Delsarte–Yudin bounds for 60 axes on ℝP¹⁴ with the frame potential (1 − r²)³

N = 60 undirected axes in ℝ¹⁵ act as classical particles. Two at an angle θ have the distance r = sin θ. The energy E sums (1 − r²)³ over all 1770 pairs, and E₀ is its minimum.

Bounds are rounded outwards (lower ones down, upper ones up). Gaps come from the printed bounds.

With t = cos²θ, a pair has f(t) = t³. The zonal polynomials of ℝP¹⁴ are P₁ = (15t − 1)/14, P₂ = (323t² − 102t + 3)/224, P₃ = (3059t³ − 1995t² + 285t − 5)/1344, P₄ = (3105t⁴ − 3220t³ + 966t² − 84t + 1)/768, … By the addition theorem, each structure factor S_k = 1 + (1/30) Σ_pairs P_k(t) is a sum of squares. For h = Σ c_k P_k,
E = 1800 c₀ − 30 h(1) + Σ_pairs (f − h) + 30 Σ_(k≥1) c_k S_k,
so E₀ ≥ 1800 c₀ − 30 h(1) if h ≤ f and c₁, c₂, … ≥ 0.

Where should h touch f? The uniform moments are ⟨t^j⟩ = 1/15, 1/85, … If S₁ to S_m vanished, a particle's 59 partners would have Σ t^j = 60⟨t^j⟩ − 1 = 3, −5/17, … up to j = m. Rule m, the Gauss or Radau quadrature for these sums, puts w partners at each root t of a polynomial. As f's derivatives are nonnegative, its Hermite interpolant there is an h ≤ f. Each has c_k ≥ 0, and proves E₀ ≥ 30 Σ w f. The last column is the rule's own 1 + Σ w P_(m+1)(t), which no real configuration can make negative. All entries are calculated from the unrounded t and w.
m | polynomial | t (w) | f(t) | lower bound | S_(m+1)
1 | 59t − 3 | 0.051 (59) | 0.0001315 | 0.232 | 0.64
At m = 2, the rule has a root outside (0, 1). Rule 1 has S₃ = 1.2, S₄ = 0.91, S₅ = 1.0, S₆ = 0.99, S₇ = 1.0, and nothing negative up to k = 12, so by duality those degrees add nothing.

The tangent at t = 0.05 is, to 6 decimals,
h = 0.000125 + 0.0075(t − 0.05)
= −0.00025 + 0.0075t
= 0.00025 + 0.007 P₁.
Here f − h = (t − 0.05)² f⁽²⁾(ξ)/2 ≥ 0, h(1) = 0.00725 and E₀ ≥ 0.23.

The best of 1000 numerical descents has, numerically, 60 inequivalent sites, with t from 8×10⁻⁷ to 0.097. Its verified energy gives 0.232 ≤ E₀ ≤ 0.337. Relative to the upper bound, the gap is 31% at degree 1.

Of the remaining gap of 0.105, Σ (f − h) supplies 95.2% (all shares are uncertified, and from unrounded values). Here the trial's pairs are assigned to the relaxed optimum's nearest shell in t:
r | partners, relaxed | partners, trial | share of gap
0.974 | 59.0 | 59 | 95.2%
The S_k supply 4.8%. Forbidding P_k at degree 1 adds the last column to the relative gap. A 0 means zero within the solvers' tolerance.
k | c_k | relaxed S_k | trial S_k | share of gap | loss
1 | 0.00724 | 0 | 0.023 | 4.8% | 69%

No slack term can exceed the gap, so a ground state has every r ≥ 0.72 (by interval bounds on the last f − h; the trial's least is 0.950) and S₁ ≤ 0.105/(30c₁) ≤ 0.49.